The C3–C4 spin correlation in NH₂CHCHCHO from density matrices under an energy cap

C₃H₅NO is the planar all-trans zigzag NH₂–CH–CH–CH–O, numbered 1 to 5 in that order. Its chain bonds lie in the yz plane at ±30° to +y, with the even atoms towards +z, and all its angles are 120°. It has N1–C2 = 1.36, C2–C3 = 1.37, C3–C4 = 1.45, C4–O5 = 1.22, N–H = 1.01 and C–H = 1.09 Å. Ĥ is the Coulomb Hamiltonian of 6 π electrons (32 more are frozen) in 5 orbitals: π₁² π₂² π₃² of Hartree–Fock (RHF) in cc-pVDZ, and the 2 virtual π combinations closest to the STO-3G space. Its rounded integrals define a finite-basis problem, not the continuum one. Energies are in mEh, with totals counted from E(RHF) = −245.817 Eh. The Fock levels are π₁ −536 (39% on N1), π₂ −493 (43% on O5), π₃ −317 (46% on C3), π₄ 206 (38% on C2) and π₅ 378. Percentages are uncertified weights of orbitals on atoms and, below, of vectors in excitations i → a of the RHF determinant (only the largest are listed).

ψ is the lowest of 50 ¹A′ states (in Cs), and A is the C3–C4 spin correlation, the scalar product of the π spins on the two atoms. Operators are projected on these states. Atomic orbitals are the valence STO-3G functions, projected on the active orbitals and Löwdin-orthogonalized. Enclose ⟨A⟩ in ψ by semidefinite programs over the 190 elements of the one- and two-electron density matrices, given the electron number N, the spin S and an upper bound U on the energy. Bounds are rounded outwards. Widths are taken from the printed bounds; other table entries, intermediate steps and diagnostics use unrounded values.

On the ¹A′ states, verified factorizations give A₋ = −0.75 ≤ A ≤ A₊ = 0.25. Every state has ⟨O†O⟩ ≥ 0 for O ~ aa (D), a†a† (Q) and a†a (G), and ⟨O†O + OO†⟩ ≥ 0 for aaa (T1) and a†aa (T2). For O ~ a†a that keep its spin and spatial symmetry, the eigenstate ψ also obeys 10 Brillouin equations ⟨[Ĥ, O]⟩ = 0 (B) and, being the lowest, stability, ⟨[O†, [Ĥ, O]]⟩ ≥ 0 (St). So ⟨A⟩ lies between the extremes of A over all density matrices that pass these tests and have ⟨Ĥ⟩ ≤ U; no gap is needed. With U = −46.11, from full CI, verified dual solutions give these intervals, whose widths are in units of 0.00989, the distance from RHF's −0.05686 to the uncertified true −0.06675:
conditions | largest block | seconds | energy ≥ | ⟨A⟩ | width
D and occupations ≤ 2 | 15 | 0.089 | −1599 | [−2.26, 1.22] | 350
DQ | 15 | 0.12 | −64 | [−0.38, 0.03] | 41
DQG | 25 | 0.26 | −48.4 | [−0.120, −0.038] | 8.3
DQG + B | 25 | 0.26 | −48.4 | [−0.114, −0.041] | 7.4
DQG + T1 + T2 | 125 | 3.0 | −46.122 | [−0.0699, −0.0636] | 0.64
DQG + T1 + T2 + B | 125 | 3.0 | −46.122 | [−0.0696, −0.0639] | 0.58

B removes 11% of the DQG width. It cannot raise the energy bound, since the relaxed set is closed under orbital rotations. T1 and T2 take the distance from that bound to U from 2.29 to 0.012, for which a square-root law predicts a width of 0.082×√(0.012/2.29) ≈ 0.0059; it is 0.0063. Keeping occupations between 0 and 2, DQG + B gives [−0.14, −0.02] without D, [−0.19, 0.01] without Q and [−0.36, 0.02] without G.

On states of this N and S, with the squares O†O sorted by O's spin, the DQG certificates read, with rounded multipliers, A + 0.120 ⪰ 0.00946(U − Ĥ) + squares, whose mean in ψ includes 35% from singlet G, 25% from singlet Q and 17% from singlet D; and −0.038 − A ⪰ 0.0132(U − Ĥ) + squares, whose mean in ψ includes 36% from triplet G, 32% from singlet G and 13% from singlet D. DQG's extreme one-electron density matrices (uncertified) differ most in:
element | at the minimum | in ψ | at the maximum
π₃–π₅ | −0.039 | 0.001 | 0.021
π₂–π₄ | 0.075 | 0.041 | 0.023
π₃–π₄ | 0.029 | 0.066 | 0.078
π₁–π₄ | −0.028 | 0.001 | 0.018
The minimum has |⟨[Ĥ, O]⟩| = 24 for the rotation of π₃ into π₅, and a violated doublet T2 condition, led by a†(π₃) a(π₂) a(π₄). The maximum has |⟨[Ĥ, O]⟩| = 15 for the rotation of π₃ into π₅, and a violated doublet T2 condition, led by a†(π₄) a(π₅) a(π₂).

Looser caps give these intervals, beside the extremes over genuine states under the same cap:
cap U | all ¹A′ states (uncertified) | DQG | DQG + B | DQG + B + St
none | – | [A₋, A₊] | [A₋, A₊] | [A₋, A₊]
0 (RHF) | [−0.29, 0.09] | [−0.31, 0.10] | [−0.29, 0.10] | [−0.29, 0.09]
−44.7 (CISD) | [−0.102, −0.033] | [−0.14, −0.02] | [−0.125, −0.024] | [−0.125, −0.024]
−46.11 (full CI) | [−0.0698, −0.0638] | [−0.120, −0.038] | [−0.114, −0.041] | [−0.114, −0.041]

The RHF value, −0.05686, is first excluded by DQG + T1 + T2, and DQG + T1 + T2 + B proves that correlation in this space lowers ⟨A⟩ by 0.0070 to 0.0128. ⟨A⟩ is negative, as DQG is the first to prove.